A rational local energy for a quadratic-plus-sextic potential in three dimensions

(a) A particle in three dimensions has H = −∇² + V with V = r⁶/4 − 2r² (ħ²/2m = 1). E₀ is its lowest energy. Bound E₀ by Barta's inequality, with a polynomial factor in the positive function, and by a trial state.
(b) E₀ is its lowest energy with angular momentum ℓ = 2. The rest is as in (a).

Bounds are rounded outwards (lower ones down, upper ones up). Gaps and percentages come from the rounded numbers as printed.

(a) The ground state has no node, so work among radial states. Here ∇²ψ = ψ″ + 2ψ′/r, with weight r².

If ψ > 0 and U = Hψ/ψ, the energy of any gψ is ∫ψ²(g′² + Ug²) with the same weight, so E₀ ≥ inf U.

Take ψ = φ = e^(−r²/2). Then
  ψ′/φ = −r
  ∇²ψ/φ = r² − 3
  U = r⁶/4 − 3r² + 3
  U + 1 = r⁶/4 − 3r² + 4 = (r² − 2)²(r²/4 + 1) ≥ 0
so E₀ ≥ −1.

Take ψ = (1 + 2r²/3)φ with φ = e^(−2r²/3). Then
  ψ′/φ = −8r³/9
  ∇²ψ/φ = 32r⁴/27 − 40r²/9
  U = (r⁸/6 + r⁶/4 − 68r⁴/27 + 22r²/9)/(1 + 2r²/3)
  (2r² + 3)(U + 1/3) = r⁸/2 + 3r⁶/4 − 68r⁴/9 + 8r² + 1 = (r² − 11/6)²(r⁴/2 + 31r²/12 + 17/72) + 79r²/432 + 535/2592 ≥ 0
so E₀ ≥ −1/3 > −0.34.

Take ψ = (1 + 5r²/6 + 2r⁴/3)φ with φ = e^(−7r²/6). Then
  ψ′/φ = −14r⁵/9 + 13r³/18 − 2r/3
  ∇²ψ/φ = 98r⁶/27 − 679r⁴/54 + 31r²/6 − 2
  U = (r¹⁰/6 + 5r⁸/24 − 509r⁶/108 + 589r⁴/54 − 43r²/6 + 2)/(1 + 5r²/6 + 2r⁴/3)
  (4r⁴ + 5r² + 6)(U − 5/16) = r¹⁰ + 5r⁸/4 − 509r⁶/18 + 2311r⁴/36 − 713r²/16 + 81/8 = (r² − 1/2)²[r²(r² − 2)² + (25/4)(r² − 109/45)² + 563/1296] + (1/4)(r² − 16/9)² + 305/5184 ≥ 0
so E₀ ≥ 5/16 > 0.31.

Upper bound. The mean energy of any trial state is at least E₀. The state ψ = e^(−ar²/2) has ⟨rⁿ⁺²⟩/⟨rⁿ⟩ = (n + 3)/(2a), and kinetic energy 3a/2. So ⟨H⟩ = 3a/2 + 105/(32a³) − 3/a, which has a minimum near a = 1.32, and a = 3/2 gives E₀ ≤ 9/4 + 35/36 − 2 = 11/9 < 1.23.

A more flexible state does better. Take ψ = (1 + 4r²/3)φ with φ = e^(−r²), so that ψ′/φ = 2r/3 − 8r³/3. Averaging over the normalized φ², ⟨rⁿ⁺²⟩/⟨rⁿ⟩ = (n + 3)/4, so ⟨r²⟩ = 3/4, ⟨r⁴⟩ = 15/16, ⟨r⁶⟩ = 105/64, ⟨r⁸⟩ = 945/256 and ⟨r¹⁰⟩ = 10395/1024. Then
  norm = ⟨16r⁴/9 + 8r²/3 + 1⟩ = 5/3 + 2 + 1 = 14/3
  kinetic = ⟨64r⁶/9 − 32r⁴/9 + 4r²/9⟩ = 35/3 − 10/3 + 1/3 = 26/3
  potential = ⟨4r¹⁰/9 + 2r⁸/3 − 119r⁶/36 − 16r⁴/3 − 2r²⟩ = 1155/256 + 315/128 − 4165/768 − 5 − 3/2 = −1901/384
and E₀ ≤ (26/3 − 1901/384)/(14/3) = 1427/1792 < 0.80.

So 0.31 ≤ E₀ ≤ 0.80, a gap of 17% of the zero-point energy (2.89). Numerically (uncertified) E₀ ≈ 0.711. On the same scale the lower bounds −1.00, −0.34 and 0.31 miss it by 59%, 36% and 14%, and the upper bounds 1.23 and 0.80 by 18% and 3.1%.

(b) Writing ψ = r²Yf(r), with Y a spherical harmonic, makes f a radial function in 7 dimensions, with ∇²f = f″ + 6f′/r and weight r⁶.

If f > 0 and U = Hf/f, the energy of any gf is ∫f²(g′² + Ug²) with the same weight, so E₀ ≥ inf U.

Take f = φ = e^(−3r²/4). Then
  f′/φ = −3r/2
  ∇²f/φ = 9r²/4 − 21/2
  U = r⁶/4 − 17r²/4 + 21/2
  U − 15/4 = r⁶/4 − 17r²/4 + 27/4 = (r² − 7/3)²(r²/4 + 5/12) + (3/4)(r² − 22/9)² ≥ 0
so E₀ ≥ 15/4 = 3.75.

Take f = (1 + r²/2)φ with φ = e^(−r²). Then
  f′/φ = −r³ − r
  ∇²f/φ = 2r⁴ − 7r² − 7
  U = (r⁸/8 + r⁶/4 − 3r⁴ + 5r² + 7)/(1 + r²/2)
  (r² + 2)(U − 25/6) = r⁸/4 + r⁶/2 − 6r⁴ + 35r²/6 + 17/3 = (r² − 5/2)²(r⁴/4 + 7r²/4 + 3/16) + (r² − 25/12)² + 89/576 ≥ 0
so E₀ ≥ 25/6 > 4.16.

Take f = (1 + 3r²/10 + 3r⁴/5)φ with φ = e^(−7r²/5). Then
  f′/φ = −42r⁵/25 + 39r³/25 − 11r/5
  ∇²f/φ = 588r⁶/125 − 2856r⁴/125 + 101r²/5 − 77/5
  U = (3r¹⁰/20 + 3r⁸/40 − 2827r⁶/500 + 2781r⁴/125 − 111r²/5 + 77/5)/(1 + 3r²/10 + 3r⁴/5)
  (6r⁴ + 3r² + 10)(U − 163/32) = 3r¹⁰/2 + 3r⁸/4 − 2827r⁶/50 + 76767r⁴/400 − 7593r²/32 + 1649/16 = (r² − 5/2)²[(r² − 1)²(3r²/2 + 29/4) + 4(r² − 3/2)² + 227r²/1000 + 6/25] + 27r⁶/250 ≥ 0
so E₀ ≥ 163/32 > 5.09.

Upper bound. The state f = e^(−ar²/2) has ⟨rⁿ⁺²⟩/⟨rⁿ⟩ = (n + 7)/(2a), and kinetic energy 7a/2. So ⟨H⟩ = 7a/2 + 693/(32a³) − 7/a, which has a minimum near a = 1.85, and a = 2 gives E₀ ≤ 7 + 693/256 − 7/2 = 1589/256 < 6.21.

A more flexible state does better. Take f = (1 + 5r²/2)φ with φ = e^(−5r²/4), so that f′/φ = 5r/2 − 25r³/4. Averaging over the normalized φ², ⟨rⁿ⁺²⟩/⟨rⁿ⟩ = (n + 7)/5, so ⟨r²⟩ = 7/5, ⟨r⁴⟩ = 63/25, ⟨r⁶⟩ = 693/125, ⟨r⁸⟩ = 9009/625 and ⟨r¹⁰⟩ = 27027/625. Then
  norm = ⟨25r⁴/4 + 5r² + 1⟩ = 63/4 + 7 + 1 = 95/4
  kinetic = ⟨625r⁶/16 − 125r⁴/4 + 25r²/4⟩ = 3465/16 − 315/4 + 35/4 = 2345/16
  potential = ⟨25r¹⁰/16 + 5r⁸/4 − 49r⁶/4 − 10r⁴ − 2r²⟩ = 27027/400 + 9009/500 − 33957/500 − 126/5 − 14/5 = −20657/2000
and E₀ ≤ (2345/16 − 20657/2000)/(95/4) = 68117/11875 < 5.74.

So 5.09 ≤ E₀ ≤ 5.74, a gap of 8.3% of the height above the bottom of the well (7.81). Numerically (uncertified) E₀ ≈ 5.632. On the same scale the lower bounds 3.75, 4.16 and 5.09 miss it by 24%, 19% and 6.9%, and the upper bounds 6.21 and 5.74 by 7.4% and 1.4%.